Barta and Temple with polynomials for a Coulomb-plus-linear potential in a ball

(a) A particle in the unit ball, with ψ = 0 on the boundary, has H = −∇² + V with V = 20r − 1/r (ħ²/2m = 1). E₀ is its lowest energy with angular momentum ℓ = 1. Enclose E₀.
(b) As in (a), with V = 20r − 2/r.
(c) As in (a), with V = 20r − 3/r.

Bounds are rounded outwards (lower ones down, upper ones up), the second level without V is rounded down, and energy variances are rounded up. Gaps and percentages come from the rounded numbers as printed.

(a) Writing ψ = rYf(r), with Y a spherical harmonic, makes f a radial function in 5 dimensions, with ∇²f = f″ + 4f′/r and weight r⁴.

If f > 0 inside, Barta's inequality gives E₀ ≥ inf U, where U = Hf/f.

For f = (1 − r)(1 − 2r/3) = 1 − 5r/3 + 2r²/3, Hf = 17/(3r) − 5 + 58r/3 − 100r²/3 + 40r³/3, and
  r(3 − 2r)(U − 167/6) = 17 − 163r/2 + 347r²/3 − 40r³ = (r − 1/2)²(397/8 − 40r) + (625/24)(r − 21/50)² ≥ 0
so E₀ ≥ 167/6 > 27.833.

Without V the second level of this sector is j² > 59, with j the second zero of the Bessel function of order 3/2. As for hydrogen, −(1/25)∇² − 1/r ≥ −(1/4)²/(1/25) = −25/16, which leaves 24/25 of the kinetic energy. As
  V + 1/r = 20r ≥ 0
H's second level is E₁ ≥ 1416/25 − 25/16 > 55 = ρ. If E₁ ≥ ρ, then (H − E₀)(H − ρ) ≥ 0, so a state of mean energy η < ρ and variance σ² gives Temple's bounds η − σ²/(ρ − η) ≤ E₀ ≤ η.

For f = 1 − 4r/3 + r³/3, (H − 30)f = 13/(3r) − 86/3 + 54r − 27r² − 10r³ + 20r⁴/3. Averaging over the normalized measure, ⟨rⁿ⟩ = 5/(n + 5). Then
  ‖f‖² = ⟨1 − 8r/3 + 16r²/9 + 2r³/3 − 8r⁴/9 + r⁶/9⟩ = 1 − 20/9 + 80/63 + 5/12 − 40/81 + 5/99 = 523/24948
  (f, (H − 30)f) = ⟨13/(3r) − 310/9 + 830r/9 − 878r²/9 + 148r³/9 + 38r⁴ − 161r⁵/9 − 10r⁶/3 + 20r⁷/9⟩ = 65/12 − 310/9 + 2075/27 − 4390/63 + 185/18 + 190/9 − 161/18 − 50/33 + 25/27 = −1/308
  ‖(H − 30)f‖² = ⟨169/(9r²) − 2236/(9r) + 11608/9 − 3330r + 13132r²/3 − 20564r³/9 − 6599r⁴/9 + 1260r⁵ − 260r⁶ − 400r⁷/3 + 400r⁸/9⟩ = 845/27 − 2795/9 + 11608/9 − 2775 + 9380/3 − 25705/18 − 32995/81 + 630 − 1300/11 − 500/9 + 2000/117 = 3257/23166
so η = 30 + (−1/308)/(523/24948) = 15609/523 and σ² = (3257/23166)/(523/24948) − (81/523)² < 6.69. Thus E₀ ≥ 15609/523 − 6.69/(55 − 15609/523) > 29.579.

So 29.579 ≤ E₀ ≤ 29.846, a gap of 1.3% of the kinetic energy (20.6). Numerically (uncertified) E₀ ≈ 29.8063. On the same scale the lower bounds 27.833 and 29.579 miss it by 9.6% and 1.1%, and the upper by 0.19%.

(b) For f = (1 − r)(1 − 2r/3) = 1 − 5r/3 + 2r²/3, Hf = 14/(3r) − 10/3 + 56r/3 − 100r²/3 + 40r³/3, and
  r(3 − 2r)(U − 128/5) = 14 − 364r/5 + 556r²/5 − 40r³ = (r − 2/5)²(410/7 − 40r) + (722/35)(r − 9/19)² ≥ 0
so E₀ ≥ 128/5 = 25.6.

For f = (1 − r)(1 − r + r²/4) = 1 − 2r + 5r²/4 − r³/4, Hf = 6/r − 17/2 + 22r − 79r²/2 + 25r³ − 5r⁴, and
  r(2 − r)²(U − 132/5) = 24 − 578r/5 + 918r²/5 − 532r³/5 + 20r⁴ = (r − 1/2)²[(1 − r)(332/5 − 20r) + 48/5] + (81/5)(r − 5/9)² ≥ 0
so E₀ ≥ 132/5 = 26.4.

As for hydrogen, −(1/12)∇² − 2/r ≥ −(1/2)²/(1/12) = −3, which leaves 11/12 of the kinetic energy. As
  V + 2/r = 20r ≥ 0
H's second level is E₁ ≥ 649/12 − 3 > 51 = ρ.

For f = 1 − 7r/4 + 3r²/4, (H − 28)f = 5/r − 32 + 135r/2 − 56r² + 15r³. Averaging over the normalized measure, ⟨rⁿ⟩ = 5/(n + 5). Then
  ‖f‖² = ⟨1 − 7r/2 + 73r²/16 − 21r³/8 + 9r⁴/16⟩ = 1 − 35/12 + 365/112 − 105/64 + 5/16 = 19/1344
  (f, (H − 28)f) = ⟨5/r − 163/4 + 509r/4 − 1585r²/8 + 1309r³/8 − 273r⁴/4 + 45r⁵/4⟩ = 25/4 − 163/4 + 2545/24 − 7925/56 + 6545/64 − 455/12 + 45/8 = −1/448
  ‖(H − 28)f‖² = ⟨25/r² − 320/r + 1699 − 4880r + 33161r²/4 − 8520r³ + 5161r⁴ − 1680r⁵ + 225r⁶⟩ = 125/3 − 400 + 1699 − 12200/3 + 165805/28 − 5325 + 25805/9 − 840 + 1125/11 = 283/2772
so η = 28 + (−1/448)/(19/1344) = 529/19 and σ² = (283/2772)/(19/1344) − (3/19)² < 7.2. Thus E₀ ≥ 529/19 − 7.2/(51 − 529/19) > 27.531.

So 27.531 ≤ E₀ ≤ 27.843, a gap of 1.5% of the kinetic energy (20.7). Numerically (uncertified) E₀ ≈ 27.8136. On the same scale the lower bounds 25.600, 26.400 and 27.531 miss it by 11%, 6.8% and 1.4%, and the upper by 0.14%.

(c) For f = (1 − r)(1 − 2r/3) = 1 − 5r/3 + 2r²/3, Hf = 11/(3r) − 5/3 + 18r − 100r²/3 + 40r³/3, and
  r(3 − 2r)(U − 139/6) = 11 − 127r/2 + 319r²/3 − 40r³ = (r − 3/8)²(1757/24 − 40r) + (25/8)(r − 19/40)² ≥ 0
so E₀ ≥ 139/6 > 23.16.

For f = (1 − r)(1 − r + r²/4) = 1 − 2r + 5r²/4 − r³/4, Hf = 5/r − 13/2 + 83r/4 − 157r²/4 + 25r³ − 5r⁴, and
  r(2 − r)²(U − 73/3) = 20 − 310r/3 + 523r²/3 − 313r³/3 + 20r⁴ = (r − 1/2)²[(1 − r)(193/3 − 20r) + 133/24] + (121/8)(r − 9/22)² ≥ 0
so E₀ ≥ 73/3 > 24.33.

As for hydrogen, −(1/8)∇² − 3/r ≥ −(3/4)²/(1/8) = −9/2, which leaves 7/8 of the kinetic energy. As
  V + 3/r = 20r ≥ 0
H's second level is E₁ ≥ 413/8 − 9/2 > 47 = ρ.

For f = 1 − 5r/3 + 2r²/3, (H − 26)f = 11/(3r) − 83/3 + 184r/3 − 152r²/3 + 40r³/3. Averaging over the normalized measure, ⟨rⁿ⟩ = 5/(n + 5). Then
  ‖f‖² = ⟨1 − 10r/3 + 37r²/9 − 20r³/9 + 4r⁴/9⟩ = 1 − 25/9 + 185/63 − 25/18 + 20/81 = 19/1134
  (f, (H − 26)f) = ⟨11/(3r) − 304/9 + 989r/9 − 514r²/3 + 416r³/3 − 56r⁴ + 80r⁵/9⟩ = 55/12 − 304/9 + 4945/54 − 2570/21 + 260/3 − 280/9 + 40/9 = −1/756
  ‖(H − 26)f‖² = ⟨121/(9r²) − 1826/(9r) + 10937/9 − 11296r/3 + 59968r²/9 − 62576r³/9 + 12608r⁴/3 − 12160r⁵/9 + 1600r⁶/9⟩ = 605/27 − 4565/18 + 10937/9 − 28240/9 + 299840/63 − 39110/9 + 63040/27 − 6080/9 + 8000/99 = 163/1386
so η = 26 + (−1/756)/(19/1134) = 985/38 and σ² = (163/1386)/(19/1134) − (3/38)² < 7.02. Thus E₀ ≥ 985/38 − 7.02/(47 − 985/38) > 25.58.

So 25.58 ≤ E₀ ≤ 25.93, a gap of 1.7% of the kinetic energy (20.9). Numerically (uncertified) E₀ ≈ 25.793. On the same scale the lower bounds 23.16, 24.33 and 25.58 miss it by 13%, 7.0% and 1.0%, and the upper by 0.66%.